Certified correlations of the spin-½ Ising chain with a field along z

Each site n ∈ ℤ has a spin Sₙ of length ½ (ħ = 1), and

H = Σₙ [−SˣₙSˣₙ₊₁ − 0.5 Sᶻₙ].

Bound the mean of O = SˣₙSˣₙ₊₁, averaged over n, in every ground state, and then other correlations.

Bounds are rounded outwards (lower ones down, upper ones up). Widths come from the printed bounds.

The spectrum of O runs from −0.25 to 0.25. A matrix-product state of bond dimension χ = 48 has energy at most U = −0.3183 per site. A ground state of H is a trial state for H + tΣₙO, so if that operator's energy is at least L(t), then t⟨O⟩ ≥ L(t) − U.

For t = 0.5, that operator is the sum of the translates of

K = −0.25 Sˣ₁Sˣ₂ − 0.25 Sˣ₂Sˣ₃ − 0.05 Sᶻ₁ − 0.4 Sᶻ₂ − 0.05 Sᶻ₃.

The sectors of K begin at −0.2693 for even parity under Π(−1)^(s − m) and −0.236 for odd. The lowest is a root of 1600λ³ + 320λ² − 93λ − 17. So ⟨O⟩ ≥ (−0.270 + 0.3183)/0.5 ≥ 0.096.

For t = −1, take

K = −Sˣ₁Sˣ₂ − Sˣ₂Sˣ₃ − 0.1 Sᶻ₁ − 0.3 Sᶻ₂ − 0.1 Sᶻ₃.

The sectors of K begin at −0.539 for even parity and −0.527 for odd. The lowest is a root of 1600λ³ + 240λ² − 452λ − 63. So ⟨O⟩ ≤ (−0.539 + 0.3183)/(−1) ≤ 0.221.

Averaged over translations, any state's density matrix on S₁…S₇ has equal marginals on its first and last six spins. Minimizing the energy over all such matrices, at round values of t picked with hindsight from the optimization below, gives:

t | L(t) | ⟨O⟩
−0.5 | −0.419 | ≤ 0.202
−0.2 | −0.3566 | ≤ 0.192
−0.1 | −0.3380 | ≤ 0.197
0.1 | −0.3060 | ≥ 0.123
0.2 | −0.2931 | ≥ 0.126
0.5 | −0.266 | ≥ 0.104

With t optimized for each side, and shown rounded, the interval closes as follows. Each row rests on separate certificates, which are not printed. Widths are fractions of the operator's spectral range.

cluster | L(0) | best t (lower, upper) | ⟨O⟩ | width | time
S₁S₂ | −0.354 | 0.65, −1.9 | 0.082 to 0.237 | 31% | 0.03 s
S₁S₂S₃ | −0.334 | 0.417, −0.72 | 0.099 to 0.220 | 24% | 0.04 s
S₁…S₄ | −0.3267 | 0.30, −0.43 | 0.110 to 0.209 | 20% | 0.05 s
S₁…S₅ | −0.3237 | 0.23, −0.30 | 0.117 to 0.201 | 17% | 0.07 s
S₁…S₆ | −0.3220 | 0.1899, −0.23 | 0.123 to 0.196 | 15% | 0.1 s
S₁…S₇ | −0.3210 | 0.159, −0.19 | 0.127 to 0.192 | 13% | 2 s

Without any U, S₁…S₇ allows −0.25 to 0.25; with U = −0.31249 (χ = 1), 0.100 to 0.212.

The same method bounds other means. The last two columns, from the density matrix that gives L(0) and from the trial state, are uncertified.

operator | spectral range | proved on S₁…S₇ | width | at L(0) | trial state
SˣₙSˣₙ₊₁ | 0.5 | 0.127 to 0.192 | 13% | 0.161 | 0.159
Sᶻₙ | 1 | 0.254 to 0.383 | 13% | 0.321 | 0.318
SᶻₙSᶻₙ₊₁ | 0.5 | 0.091 to 0.183 | 18% | 0.140 | 0.135
SʸₙSʸₙ₊₁ | 0.5 | −0.083 to −0.026 | 11% | −0.057 | −0.053
SˣₙSˣₙ₊₂ | 0.5 | 0.091 to 0.183 | 18% | 0.140 | 0.135
SᶻₙSᶻₙ₊₂ | 0.5 | 0.069 to 0.155 | 17% | 0.112 | 0.108
SʸₙSʸₙ₊₂ | 0.5 | −0.034 to 0.009 | 8.6% | −0.012 | −0.009
SˣₙSˣₙ₊₃ | 0.5 | 0.074 to 0.181 | 21% | 0.133 | 0.122
SᶻₙSᶻₙ₊₃ | 0.5 | 0.066 to 0.152 | 17% | 0.109 | 0.104

The sign of ⟨SʸₙSʸₙ₊₂⟩ stays open.